A lower bound on the ²D° energy of Sr³¹⁺ from three moments of the distance between electrons

In Sr³¹⁺, N = 7 electrons move around a fixed nucleus of charge Z = 38. In atomic units their nonrelativistic Hamiltonian is H = Σ h_i + Σ 1/r_ij, with h = −½∇² − Z/r and the second sum over the 21 pairs. We bound E, the lowest energy with total spin S = 1/2, orbital angular momentum L = 2 and odd parity, in the continuum and not just in a basis set. H conserves those and the z components of S and L, so we fix them all. States and levels of H always mean those of this sector. Working is shown rounded, but the final bounds have been verified in interval arithmetic from the exact integrals. Bounds on E are rounded outwards, and the windows between them come from the printed numbers. Some other working uses unrounded values, so its last digits may not match, and a number printed as zero may only be small.

Shells and pairs
The levels of h are −Z²/2n², which is −722 for the K shell (1s) and −180.5 for the L shell (2s and 2p). Call everything orthogonal to them external, or X. There h ≥ −Z²/18 = −80.2. The lowest occupation of the shells is K²L⁵, with a one-electron energy of −(13/8)Z² = −2346.5. Its only ²D° term comes from the configuration 1s² 2s² 2p³.

The mean of any function of r₁₂ in a pair state is a combination of the direct and exchange radial integrals F^k and G^k of its k-th Legendre component. For Z = 1 these are:
integral | r₁₂ | 1/r₁₂ | 1/r₁₂²
F⁰(1s,1s) | 35/16 | 5/8 | 2/3
F⁰(1s,2s) | 1007/162 | 17/81 | 0.09007
G⁰(1s,2s) | −896/19683 | 16/729 | 512/10935
F⁰(1s,2p) | 2549/486 | 59/243 | 0.08833
G¹(1s,2p) | −896/2187 | 112/2187 | 256/3645
F⁰(2s,2s) | 2167/256 | 77/512 | 4/105
F⁰(2s,2p) | 2001/256 | 83/512 | 17/420
G¹(2s,2p) | −837/256 | 45/512 | 3/56
F⁰(2p,2p) | 1815/256 | 93/512 | 11/210
F²(2p,2p) | −165/256 | 45/512 | 2/21

They scale as 1/Z, Z and Z². Here are the pair states at Z = 38, with the mean number of pairs that the ²D° term has in each.
pair | number | integrals | ⟨r₁₂⟩ | ⟨1/r₁₂⟩ | ⟨1/r₁₂²⟩
1s² ¹S | 1 | F⁰ | 0.05757 | 23.75 | 962.7
1s2s ¹S | 1 | F⁰ + G⁰ | 0.1624 | 8.809 | 197.7
1s2s ³S | 3 | F⁰ − G⁰ | 0.1648 | 7.141 | 62.45
1s2p ¹P° | 3/2 | F⁰ + (1/3)G¹ | 0.1344 | 9.875 | 161.4
1s2p ³P° | 9/2 | F⁰ − (1/3)G¹ | 0.1416 | 8.578 | 93.74
2s² ¹S | 1 | F⁰ | 0.2228 | 5.715 | 55.01
2s2p ¹P° | 3/2 | F⁰ + (1/3)G¹ | 0.1770 | 7.273 | 84.23
2s2p ³P° | 9/2 | F⁰ − (1/3)G¹ | 0.2344 | 5.047 | 32.66
2p² ¹S | 0 | F⁰ + (2/5)F² | 0.1798 | 8.238 | 130.6
2p² ³P | 3/2 | F⁰ − (1/5)F² | 0.1900 | 6.234 | 48.13
2p² ¹D | 3/2 | F⁰ + (1/25)F² | 0.1859 | 7.036 | 81.14
The pairs 2s² ¹S and 2p² ¹S have the same symmetry. The element between them, −G¹(2s,2p)/√3, is 0.04968 for r₁₂ and −1.928 for 1/r₁₂.

The upper bound
Summed over the pairs, the repulsion is 23.75 + 8.809 + 3·7.141 + (3/2)·9.875 + (9/2)·8.578 + 5.715 + (3/2)·7.273 + (9/2)·5.047 + (3/2)·6.234 + (3/2)·7.036 = 166.6, so the hydrogenic state has the energy −2179.9. With Z − q in place of Z in its orbitals, it has −(13/8)(Z² − q²) + 4.385(Z − q). That is least at q = 1.35, and gives E ≤ −2182.8. Hydrogenic orbitals with the separate charges 37.6 for 1s, 36.2 for 2s and 35.1 for 2p, made orthogonal in order of n, give E ≤ −2184.5.

A first lower bound
Bazley's inequality says that 1/r₁₂ ≥ Π(Π r₁₂ Π)⁻¹Π for any projector Π on pair states. For each pair we may choose Π according to where the other electrons are, since that commutes with everything that acts on the pair. Take Π to project on the KK, KL or LL pair states, whichever makes the number of K electrons 2. The resulting Hamiltonian conserves the occupation of the shells. With two K electrons, each pair within the K and L shells keeps a repulsion of 1/⟨r₁₂⟩. The exception is 2s² ¹S with 2p² ¹S, whose 2 × 2 matrix has to be inverted. That gives them 4.784 and 5.927, with −1.322 between them. All other pairs keep nothing.

In K²L⁵ the repulsion kept is 17.37 + 6.158 + 3·6.069 + (3/2)·7.439 + (9/2)·7.061 + 4.784 + (3/2)·5.649 + (9/2)·4.267 + (3/2)·5.264 + (3/2)·5.379 = 133.1, which gives an energy of −2213.4. In K²L⁴X, the K and L electrons must have spin 0 or 1. Of such terms, 1s² 2s² 2p² with 1s² 2p⁴ ³P keeps the least repulsion, 17.37 + 6.158 + 3·6.069 + 7.439 + 3·7.061 + 4.784 + 5.649 + 3·4.267 + 5.264 = 98.9 in 1s² 2s² 2p², likewise 106.6 in 1s² 2p⁴, and −0.8 between them. The lower eigenvalue of that matrix is 98.8. In the same way, each other occupation that occurs in the sector has a floor under its energy.
occupation | one-electron energy ≥ | lowest term | repulsion kept | floor
K²L⁴X | −2246.2 | 1s² 2s² 2p² with 1s² 2p⁴ ³P | 98.8 | −2147.4
K²L³X² | −2145.9 | 1s² 2s² 2p with 1s² 2p³ ²P° | 69.9 | −2076.1
KL⁵X | −1704.7 | – | 0 | −1704.7
KL⁴X² | −1604.4 | – | 0 | −1604.4
L⁶X | −1163.2 | – | 0 | −1163.2
L⁵X² | −1062.9 | – | 0 | −1062.9
Of the remaining occupations that symmetry doesn't rule out, K²L²X³ has the lowest floor, −1999.5.
Every floor is higher, so E ≥ −2213.5.

Spending the spare energy
The other occupations have energy to spare, and we can trade it for more repulsion in the lowest one. Write V = 1/r₁₂, W = Π(Π r₁₂ Π)⁻¹Π and Q = 1 − Π. Bazley's inequality loses Δ = ΠVΠ − W. For any operator Y, expanding (1 − r₁₂Y)†V(1 − r₁₂Y) ≥ 0 gives V ≥ Y + Y† − Y†r₁₂Y. With Y = (1 − τ)W + τVΠ, that is V ≥ ΠVΠ − (1 − τ)²Δ + τ(QVΠ + ΠVQ). The last term takes the pair out of Π, and we remove it by completing a square with any κ > 0:
V ≥ ΠVΠ − (1 − τ)²Δ − τ²σ²/κ − κQ, where σ² = ΠV²Π − (ΠVΠ)².
The best τ is Δκ/(Δκ + σ²), which recovers τΔ. In return, a pair that is outside Π now attracts with strength κ. We use this only where the other electrons' shells are those of K²L⁵ less a pair in Π, with its own κ and τ for KK, KL and LL pairs, and keep Bazley's inequality elsewhere.

For example, 1s2p ³P° has Δ = 8.578 − 1/0.1416 = 1.52 and σ² = 93.74 − 8.578² = 20.2. For small κ a class of pairs recovers about κΔ²/σ². Summed over the pairs:
pairs | Δ | σ² | Δ²/σ²
KK | 6.38 | 399 | 0.10
KL | 16.3 | 341 | 0.78
LL | 10.8 | 159 | 0.73

Each other occupation pays for every pair whose removal leaves the same shells as removing a pair from K²L⁵. Its spare energy, the height of its floor above −2213.4, has to cover both that payment and the gain in the bound.
occupation | spare energy | payment
K²L⁴X | 66.0 | 2κ_KL + 4κ_LL
K²L³X² | 137.3 | κ_LL
KL⁵X | 508.7 | κ_KK + 5κ_KL
KL⁴X² | 609.0 | κ_KL
L⁶X | 1050 | 6κ_KK
L⁵X² | 1150 | κ_KK

The occupation with the least to spare for each payment is K²L⁴X. A unit of its spare energy buys at first 0.78/2 = 0.39 from KL pairs or 0.73/4 = 0.18 from LL pairs. It pays nothing for KK pairs, so only the other occupations limit κ_KK. We optimize the prices in several forms, to two digits, and note which occupation has the least left over.
form | κ_KK | κ_KL | κ_LL | least left over | gain
all equal | 9.3 | 9.3 | 9.3 | K²L⁴X | 10.1
only KK pairs | 170 | 0 | 0 | L⁶X | 4.7
only KK and KL pairs | 170 | 26 | 0 | K²L⁴X | 13.7
only KK and LL pairs | 170 | 0 | 14 | K²L⁴X | 9.9
all free | 170 | 18 | 3.9 | K²L⁴X | 14.4

The proof
KK pairs: σ²/κ is 399/170 = 2.34, so take τ = 0.73 ≈ 6.38/(6.38 + 2.34). The loss is 0.27²·6.38 + 0.73²·2.34 = 1.71.
KL pairs: σ²/κ is 341/18 = 18.9, so take τ = 0.46 ≈ 16.3/(16.3 + 18.9). The loss is 0.54²·16.3 + 0.46²·18.9 = 8.77.
LL pairs: σ²/κ is 159/3.9 = 40.9, so take τ = 0.21 ≈ 10.8/(10.8 + 40.9). The loss is 0.79²·10.8 + 0.21²·40.9 = 8.55.
So K²L⁵ keeps a repulsion of 166.6 − 19.0 = 147.6, for an energy of −2198.9. After paying, the lowest other floors are −2147.4 − 2·18 − 4·3.9 = −2199.0 for K²L⁴X, −1163.2 − 6·170 = −2183.2 for L⁶X and −2076.1 − 3.9 = −2080.0 for K²L³X².

Result
−2199.1 ≤ E ≤ −2184.5. The window of 14.6 is 8.8% of the hydrogenic state's repulsion, where Bazley's inequality alone left 29.0.